A moment bootstrap for the Hubbard model on the triangular lattice at n = 1/4

Spin-½ electrons move on an infinite two-dimensional lattice. The bond vectors, in the lattice basis, are (1,0), (0,1), (1,1). Each site has six bonds.

  H = −Σ_bonds t T_ij + Σ_sites U d_i,

with T_ij = Σ_σ (c†_iσ c_jσ + h.c.), n_i = n_i↑ + n_i↓ and d_i = n_i↑ n_i↓. Here t = 1 and U = 4. There are n = 1/4 electrons per site, and e is the ground-state energy per site. Which families of operators raise the lower bound on e most?

Bounds on e are rounded outwards (lower ones down, upper ones up), and a tiny safety margin can shift even round values. Gaps and percentages come from the rounded bounds.

For any operators O_a, the matrix ⟨O_a† O_b⟩ is positive semidefinite. The expectation values (moments) of a ground state averaged over the symmetries of H obey this. So the least energy of all symmetric moments that do, and that have the given density, is a lower bound, which a sum of squares certifies. Sites are named by position, so 10 is the site at (1,0). The equation of motion
  [c↑(11), H] = −[c↑(00) + c↑(01) + c↑(10) + c↑(12) + c↑(21) + c↑(22)] + 4 n↓(11) c↑(11)
suggests which O to try.

Positive density matrices on single bonds, kept throughout, give e ≥ −1.50001. At that optimum the amplitudes g = ⟨c†_i↑ c_j↑⟩ around a site have Σg² = 6 × 0.125² ≈ 0.094, within Pauli's limit ⟨n↑⟩(1 − ⟨n↑⟩) = 0.125 × 0.875 ≈ 0.109. Operators are taken from windows: those of radius 0 to 2, counted in bonds, around the site 00 hold 1, 7 and 19 sites. Taking as O every c_i and c†_i in the largest window gives −1.25124. That optimum has Σg² = 6 × 0.104² ≈ 0.065. The site is empty, spin up, spin down or doubly occupied with probabilities 0.750, 0.125, 0.125 and 0, for which Cauchy–Schwarz allows 0.125(√0.750 + √0)² ≈ 0.094. Adding b_iσ = (2n_i,−σ − 1)c_iσ gives −1.21833.

Upper bounds come from trial states. Uncorrelated sites, filled at random so as to minimize just the on-site terms, have energy 0. A Hartree–Fock state with no appreciable local spins and about equal densities on all sites gives e ≤ −1.12163. Separate strips holding 5/6 of the bonds, in matrix-product states of bond dimension 50, give e ≤ −1.01190. A gap is the distance from a lower bound to −1.12163, relative to the energy 1.12163 gained over the uncorrelated sites.

Each round now tries every remaining family and keeps the best. One-site operators fill the window of radius 2, and the others that of radius 1, which has 12 bonds. Here a pair i, j is a bond; a triple i, j, k is any three connected sites; l is two bonds from i; ñ_i = n_i − 1; S is the spin. Adjoints and all spin components are included. The 4-site ρ is the density matrix of the sites 00 01 10 11. A ground state also has ⟨[H, O]⟩ = 0, which is tried for number-conserving O of low degree whose equation needs no new moments. Each entry is the rise of the rounded lower bound, in percent of the distance 0.09670 from −1.21833 to the upper bound, and 0 stands for anything under 0.05.
family | new moments at first | round 1 | round 2 | round 3
{n_i, n_i², S_i, c†_i c_j} | 77 | 0.1 | 0.1 | 0.1
{c_i c_i, c_i c_j} | 30 | 0 | 0 | 0.1
ñ_i c_j | 54 | 6.3 | 1.0 | 0.3
S_i c_j | 64 | 10.9 | kept | kept
c†_i c_j c_j | 55 | 1.0 | 0.6 | 0.3
S_i S_j | 16 | 0 | 0 | 0
ñ_i ñ_j | 9 | 0 | 0 | 0
ñ_i b_j | 54 | 4.9 | 0.4 | 0.2
c†_i c_j c_k | 498 | 6.3 | 1.8 | kept
c†_i c_l | 24 | 0 | 0 | 0
S_i c_l | 66 | 0 | 0.2 | 0.1
4-site ρ | 261 | 1.1 | 0.8 | 0.2
⟨[H, O]⟩ = 0 | 0 | no equations | no equations | 0
Most of what ñ_i c_j offered in round 1 is also supplied by S_i c_j. Most of what c†_i c_j c_k offered in round 1 is also supplied by S_i c_j.

In the ladder each row adds to those above it. The last columns are some uncertified means at one optimum. Sums and limits use their unrounded values.
added | moments | largest matrix | seconds for this solve alone | lower bound | gap | d_i | T_ij | S_i·S_j | Σg² | its Cauchy–Schwarz limit
bonds only | 10 | 4 | <0.1 | −1.50001 | 34% | 0.000 | 0.500 | 0.000 | 0.094 | 0.094
c_i | 17 | 19 | <0.1 | −1.25124 | 12% | 0.000 | 0.417 | −0.007 | 0.065 | 0.094
b_i | 31 | 38 | <0.1 | −1.21833 | 8.6% | 0.003 | 0.411 | −0.035 | 0.063 | 0.104
S_i c_j | 95 | 62 | 0.2 | −1.20775 | 7.7% | 0.007 | 0.412 | −0.016 | 0.064 | 0.108
c†_i c_j c_k | 632 | 188 | 13 | −1.20598 | 7.5% | 0.008 | 0.413 | −0.016 | 0.064 | 0.108
c†_i c_j c_j | 698 | 212 | 18 | −1.20570 | 7.5% | 0.008 | 0.413 | −0.016 | 0.064 | 0.108
all the others at once | 1337 | 278 | 59 | −1.20543 | 7.5% | 0.008 | 0.413 | −0.016 | 0.064 | 0.108

From the bound −1.20570 after round 3, leaving out c_i costs 0.14333; b_i costs 0.00474; c†_i c_j c_k costs 0.00145; S_i c_j costs 0.00137; c†_i c_j c_j costs 0.00028.

The gap 0.08380 of the best bound splits among the terms of H by the difference of their uncertified means:
term | coefficient per site | mean in the bound | in the best trial state | part of the gap
d_i | 4 | 0.0084 | 0.0156 | 0.029
T_ij | −3 | 0.4131 | 0.3947 | 0.055

Result: −1.20543 ≤ e ≤ −1.12163, a gap of 7.5%.